10 repelling beads joined by 9 springs into a tree

Classical beads a to j move in three dimensions. Each of the springs ab, bc, bh, bi, bj, cd, cf, cg, de has the energy r²/2, and each of the 45 pairs of beads adds 1/r, r being their distance. Springs can cross. Enclose the lowest energy E₀.

Bounds are rounded outwards (lower ones down, upper ones up), the best c down, and energies in other dimensions up. Unless stated otherwise, gaps come from the printed bounds, and shares of the gap are rounded so that they add up.

For any w > 0, 1/r ≥ m(w) − wr²/2 with m = (3/2)w^(1/3), and equality at w = 1/r³. Giving each pair a weight w leaves Σ m(w) plus a quadratic form in the positions, with the matrix Ω = L − L(w), where L is the springs' graph Laplacian and L(w) that of the weights. So Ω ⪰ 0 proves E₀ ≥ Σ m(w).

Equal weights. The degrees are 1, 5, 4, 2, 1, 1, 1, 1, 1, 1, and det(λ − L) = λ(λ − 1)⁴(λ⁵ − 14λ⁴ + 65λ³ − 114λ² + 64λ − 10). Its lowest nonzero root, 0.2592, must cover the eigenvalue 10w of L(w), so w = 0.02592 and E₀ ≥ 19.97.

Paths. There are 9, 17, 15, 4 pairs at graph distances D = 1, 2, 3, 4. Try w = c/D³. By Cauchy–Schwarz a pair's r² is at most D times the sum of r² along a shortest path, so it loads each spring there by c/D², shared equally among such paths. The loads, divided by c, are
bc: 1 + 7/4 + 13/9 + 4/16 = 4.4444
cd: 1 + 4/4 + 7/9 + 4/16 = 3.0278
ab bh bi bj: 1 + 4/4 + 3/9 + 1/16 = 2.3958
cf cg: 1 + 3/4 + 5/9 = 2.3056
de: 1 + 1/4 + 3/9 + 4/16 = 1.8333
Loads up to 1 keep Ω ⪰ 0, so c ≈ 0.2250. The unrounded c gives m ≈ 0.91233, 0.45617, 0.30411, 0.22808 and E₀ ≥ 21.43. Testing Ω directly allows c = 0.3511, for 24.86.

Free weights. E is convex in the Gram matrix of the beads, so its minimum in 9 dimensions is easy to find, and its unrounded distances give the best w, here rounded down.
pairs | D | r | w | m | r in 3D
ab bh bi bj | 1 | 1.359 | 0.398 | 1.1034 | 1.36–1.37
bc | 1 | 1.990 | 0.126 | 0.7520 | 2.00
cd | 1 | 1.561 | 0.262 | 0.9598 | 1.56
cf cg | 1 | 1.300 | 0.455 | 1.1537 | 1.30
de | 1 | 1.200 | 0.578 | 1.2495 | 1.20
ac ch ci cj | 2 | 2.842 | 0.0435 | 0.5275 | 2.85–2.88
ah ai aj hi hj ij | 2 | 2.014 | 0.122 | 0.7440 | 1.75–2.49
bd | 2 | 3.277 | 0.0284 | 0.4576 | 3.30
bf bg | 2 | 2.788 | 0.0461 | 0.5378 | 2.81
ce | 2 | 2.760 | 0.0475 | 0.5432 | 2.76
df dg | 2 | 2.113 | 0.105 | 0.7077 | 2.09
fg | 2 | 1.951 | 0.134 | 0.7676 | 1.93
ad dh di dj | 3 | 4.013 | 0.0154 | 0.3732 | 3.70–4.38
af ag fh fi fj gh gi gj | 3 | 3.535 | 0.0226 | 0.4241 | 3.19–3.87
be | 3 | 4.408 | 0.0116 | 0.3396 | 4.44
ef eg | 3 | 3.130 | 0.0325 | 0.4787 | 3.10
ae eh ei ej | 4 | 5.080 | 0.00762 | 0.2952 | 4.65–5.57
Ω has the diagonal 0.124, 3.15, 2.481, 0.86, 0.267, 0.137, 0.137, 0.124, 0.124, 0.124, and exact elimination finds only the positive pivots 0.124, 0.234, 0.583, 0.464, 0.002, 0.002, 0.001, 0.002, 0.001. So E₀ ≥ 27.87. Weights of 14 digits (<0.01 s) give 27.90, and with the best of 150 descents in 3D,
27.90 ≤ E₀ ≤ 28.07.

Relative to the upper bound, the gap is 29% with equal weights, 24% with paths, 11% with the best c and 0.61% with free weights. The relaxed optimum spans 6 dimensions (numerically), with Σx² = 30.6, 4.29, 2.03, 2.03, 2.03, 1.90 along its principal axes. The trial has Σx² = 31.3, 7.05, 4.97. Of the gap, from unrounded values, 0.1% is the quadratic form Ω, and the tangents lose 99.9%, led by the rows of ah (78.6%), af (14.4%) and ad (3.4%). The best energies found in 1D (33.22) and in 2D (28.65) obey the same bound.